Is there a complete gap above band 1 of an oblique lattice with plane group p2?

An atom in the infinite continuum has H = −∇² + V with

V = −cos x − 0.6 cos y.

The coordinates are the phases bᵢ·r of the cell's reciprocal basis, so ∇² = ∂x² + 0.5∂x∂y + 2∂y², with energies in units of ħ²b₁²/2m. Reciprocal vectors G = (h, j) have integer entries, and |G|² = h² + 0.5hj + 2j². Bound Δ = min E₂(k) − max E₁(k), over the whole Brillouin zone of the primitive cell. Γ is the point k = 0.

Bounds are rounded outwards (lower ones down, upper ones up), and squared distances are rounded up. Percentages and bounds on Δ come from the printed numbers, unless marked “before rounding” or “by slope”.

Term by term, V ≥ v = −(1×1 + 0.6×1) = −1.6. Treated as separate oscillators (uncertified), the wells give Δ ≈ 1.3.

well at (in units of π) | per primitive cell | V | curvatures κ | quanta √(2κ) | lowest level
(0, 0) | 1 | −1.60 | 0.882, 1.32 | 1.33, 1.62 | −0.13

Symmetry and time reversal leave 1/2 of the zone, a polygon with corners (4/31, −16/31), (−4/31, 16/31), (19/31, −14/31), (12/31, 14/31) and (12/31, −17/31), where |k|² ≤ 20/31. Plane waves up to a cutoff give upper bounds. On the rest H(k) ≥ d(G) = (|G| − |k|max)² − 1.6. If every d exceeds 0.9, subtracting Σ V|G⟩⟨G|V/(d − 0.9) over them (Schur) gives a lower matrix, whose levels below 0.9 are lower bounds at every k. Where a coarse search puts the edges, the two matrices give:

G² up to | waves | least d | E₁ at (1/2, −1/2) | E₂ at (0, 1/2)
5 | 13 | (√7 − 0.803)² − 1.6 ≈ 1.8 | [−0.204, −0.170] | [0.356, 0.390]
10 | 27 | (√12.5 − 0.803)² − 1.6 ≈ 5.9 | [−0.181664, −0.181616] | [0.375580, 0.375641]

With 27 waves, the symmetry points and corners show that Δ ≤ 0.376 + 0.182 = 0.558:

k | levels for V = 0 | E₁ | E₂
Γ | 0, 1 (×2) | [−0.466, −0.465] | [0.824, 0.825]
(1/2, 0) | 1/4 (×2) | [−0.436, −0.435] | [0.504, 0.505]
(0, 1/2) | 1/2 (×2) | [−0.208, −0.207] | [0.375, 0.376]
(1/2, −1/2) | 5/8 (×2) | [−0.182, −0.181] | [0.377, 0.378]
(4/31, −16/31) | 16/31 (×2) | [−0.205, −0.204] | [0.378, 0.379]
(19/31, −14/31) | 20/31 (×3) | [−0.194, −0.193] | [0.393, 0.395]

In between, use that H(k) − |k|² is affine in k. Cut the domain into six cells and freeze the lowest state of each centre. Its energy is at least E₁ and convex in k, so the corners prove E₁ ≤ −0.001:

corners | top Ritz value there
(0, 0), (−4/31, 16/31), (12/31, 14/31) | −0.350, −0.059, −0.035
(4/31, −16/31), (0, 0), (8/31, −1/31) | −0.001, −0.447, −0.416
(4/31, −16/31), (19/31, −14/31), (8/31, −1/31) | −0.026, −0.073, −0.364
(4/31, −16/31), (19/31, −14/31), (12/31, −17/31) | −0.137, −0.103, −0.181
(8/31, −1/31), (0, 0), (12/31, 14/31) | −0.438, −0.405, −0.009
(8/31, −1/31), (19/31, −14/31), (12/31, 14/31) | −0.416, −0.033, −0.029

For E₂, cut the domain afresh, and in each cell add to the lower matrix a large multiple of the projector on the centre's lowest state. That has rank one, so the least eigenvalue μ is still at most E₂. For any point c, μ − |k − c|² is concave in k, so its least value at the corners bounds the whole cell. With rounded entries this gives E₂ ≥ −0.143:

corners | μ there | c | squared distance to c | least difference
(0, 0), (−4/31, 16/31), (12/31, 14/31) | 0.810, 0.249, 0.364 | (0.01, 0.5) | 0.503, 0.019, 0.138 | 0.226
(4/31, −16/31), (0, 0), (8/31, −1/31) | 0.189, 0.817, 0.605 | (0.14, −0.47) | 0.005, 0.429, 0.424 | 0.181
(4/31, −16/31), (19/31, −14/31), (8/31, −1/31) | 0.264, 0.322, 0.621 | (0.31, −0.48) | 0.039, 0.098, 0.393 | 0.224
(4/31, −16/31), (19/31, −14/31), (12/31, −17/31) | 0.378, 0.389, 0.382 | (0.36, −0.49) | 0.058, 0.072, 0.007 | 0.317
(8/31, −1/31), (0, 0), (12/31, 14/31) | 0.622, 0.779, 0.302 | (0.36, 0.36) | 0.339, 0.454, 0.019 | 0.283
(8/31, −1/31), (19/31, −14/31), (12/31, 14/31) | 0.590, 0.253, 0.267 | (0.5, 0) | 0.065, 0.396, 0.396 | −0.143

Conversely, E₁ ≥ −0.181664 at (1/2, −1/2) and E₂ ≤ 0.375641 at (0, 1/2), so Δ ≤ 0.557305. The slack is the distance to that, as a share of its size. Now bisect the worst cell repeatedly, each half keeping its parent's bound if that is better. Here the corner values and distances aren't rounded. For comparison, the last column uses only that √(E + 1.6) has slope at most 1 in k, with at least as many cells.

cells | max E₁ ≤ | min E₂ ≥ | Δ ≥ | slack | time | Δ ≥, by slope
3 + 3 | 0.139 | −0.366 | −0.505 | 191% | 13 ms | −3.768
6 + 6 | −0.001 | −0.135 | −0.134 | 124% | 36 ms | −2.333
24 + 24 | −0.107 | 0.305 | 0.412 | 26% | 0.2 s | −0.546
100 + 100 | −0.1808 | 0.3722 | 0.5530 | 0.77% | 0.7 s | 0.169
400 + 400 | −0.18161 | 0.37558 | 0.55719 | 0.021% | 3.1 s | 0.433

So 0.55719 ≤ Δ ≤ 0.557305, and the gap is complete. Before rounding, the cutoff's uncertainty in the two levels behind the upper bound makes up nearly all of this interval. Discarding the cells whose bounds rule them out puts the maximum within 0.071 of (1/2, −1/2), up to symmetry. The oscillator estimate is about 2.3 times the gap.

The same proof at other depths gives:

V scaled by | max E₁ | min E₂ | Δ
0.25 | [0.504, 0.506] | [0.358, 0.361] | [−0.148, −0.143]
0.5 | [0.296, 0.297] | [0.441, 0.442] | [0.144, 0.146]
0.75 | [0.064, 0.066] | [0.462, 0.463] | [0.396, 0.399]
1 | [−0.181664, −0.18161] | [0.37558, 0.375641] | [0.55719, 0.557305]

The gap opens between 0.25 and 0.5 times this depth.